A moment hierarchy for spins 1 on a trivalent cage of 4 triangles and 12 hexagons

All 28 sites have spin s = 1. H = Σ J Sᵢ·Sⱼ over 42 bonds:
J = 1 on the path 1–2–…–28, 1–3, 1–7, 2–10, 4–12, 5–19, 6–16, 8–14, 9–11, 13–20, 15–22, 17–24, 18–28, 21–27, 23–25, 26–28
It has 2.3×10¹³ states and 8 site symmetries. Enclose its ground-state energy E₀.

Bounds are rounded outwards (lower ones down, upper ones up). Gaps and percentages come from the printed bounds.

Luttinger–Tisza. As a matrix, J + diag(μ) ⪰ 0 for μ = 2.07 on {1,3,9,11,23,24,27,28}, 1.82 on {2,10,25,26}, 2.97 on {4,7,8,12,17,18,21,22} and 2.98 on {5,6,13,14,15,16,19,20}. Then H + ½Σ μSᵢ² is a sum of squares, and E₀ ≥ −½Σ μ s(s+1) = −½(8×2.07×2 + 4×1.82×2 + 8×2.97×2 + 8×2.98×2) ≥ −71.440. With s² instead, unentangled states have ⟨H⟩ ≥ −35.720.

Or split H into solvable pieces and their symmetry images, and add up the minima. S(A) sums the spins on the sites A:
  0.5 S₁·S(2,3,7) ≥ −0.5×1×(3 + 1) = −2 [8 images]
  0.5 S₂·S(1,3,10) ≥ −0.5×1×(3 + 1) = −2; likewise S₁₀·S(2,9,11), S₂₅·S(23,24,26) and S₂₆·S(25,27,28)
  0.5 S₄·S(3,5,12) ≥ −0.5×1×(3 + 1) = −2 [8 images]
  0.5 S₅·S(4,6,19) ≥ −0.5×1×(3 + 1) = −2 [8 images]
Pairs in several pieces get their full J: 2×0.5 = 1 on 1–2, 1–3, 1–7, 2–10, 4–5, 4–12, 5–6, 5–19 (and pairs equivalent by symmetry). So E₀ ≥ −8×2 − 4×2 − 8×2 − 8×2 = −56. Luttinger–Tisza's optimum would make 0.5 S₅·S(4,6,19) ≈ −2.97, below its minimum.

Singlets on 1–3, 2–10, 4–12, 5–19, 6–16, 7–8, 9–11, 13–20, 14–15, 17–24, 18–28, 21–27, 22–23, 25–26 give E₀ ≤ −14×2 = −28.

Matrix-product states of spin 0 keeping 10, 30, 100 and 300 multiplets (20 s) certify E₀ ≤ −45.472, −46.024, −46.072 and −46.073. From below, minimize ⟨H⟩ over moments that obey ⟨O†O⟩ ≥ 0 for O in a growing span of operators, and two commutator conditions that any ground state meets. Quadratics are Sᵢ·Sⱼ, Sᵢ×Sⱼ and the symmetric traceless tensors SᵢᵃSⱼᵇ (also with i = j). Gaps are relative to the best trial energy, −46.073:
  the identity and the 28 spins, which is Luttinger–Tisza with the best μ (56 moments, <0.1 s): E₀ ≥ −71.282, gap 55%
  + quadratics on the 42 bonds (605 moments, 0.2 s): E₀ ≥ −48.311, gap 4.9%
  + quadratics on 114 pairs within distance 2 (2577 moments, 6 s): E₀ ≥ −47.701, gap 3.5%
  + ⟨[H, Sᵢ·Sⱼ×Sₖ]⟩ = 0 on connected sites (2577 moments, 7 s): no gain at this precision
  + ⟨[O†, [H, O]]⟩ ≥ 0 on bonds (2577 moments, 8 s): E₀ ≥ −47.693, gap 3.5%
So −1.7034 ≤ E₀/28 ≤ −1.6454. Entanglement gains at least −35.72 + 46.073 = 10.353, and the enclosure's width, 1.62, is 16% of that.

The quadratics gain 23.581 in reaching −47.701. That bound falls to −49.437 (7% of the gain lost) without Sᵢ·Sⱼ, falls to −58.787 (47% of the gain lost) without Sᵢ×Sⱼ and barely changes without the tensors.

Uncertified mean ⟨Sᵢ·Sⱼ⟩ in the last relaxation (trial state in brackets), for 62 of the 378 pairs:
  distance 1: −0.696 (−0.529) on 8 pairs like 1–2, −0.937 (−0.997) on 4 pairs like 1–3, −1.337 (−1.319) on 8 pairs like 1–7, −1.515 (−1.613) on 2 pairs like 2–10, −1.220 (−1.184) on 8 pairs like 4–5, −1.210 (−1.191) on 4 pairs like 4–12, −1.258 (−1.230) on 4 pairs like 5–6
  distance 2: 0.663 (0.697) on 8 pairs like 1–4
  distance 3: −0.734 (−0.740) on 8 pairs like 1–5
  distance 4: 0.720 (0.660) on 8 pairs like 1–13
The pieces' gap of 22% arises as the trial state's unrounded correlations give 0.5 S₁·S(2,3,7) ≈ −1.42 against −2, 0.5 S₂·S(1,3,10) ≈ −1.34 against −2, 0.5 S₄·S(3,5,12) ≈ −1.85 against −2 and 0.5 S₅·S(4,6,19) ≈ −1.82 against −2.

With ⟨H⟩ at most the trial energy, quadratics and commutators certify that in any ground state ⟨Sᵢ·Sⱼ⟩, averaged over the 8 pairs like 1–2, is in [−1.201, −0.102], out of [−2, 1]. Likewise S(S+1) ≤ 22.1, so the total spin is at most 4.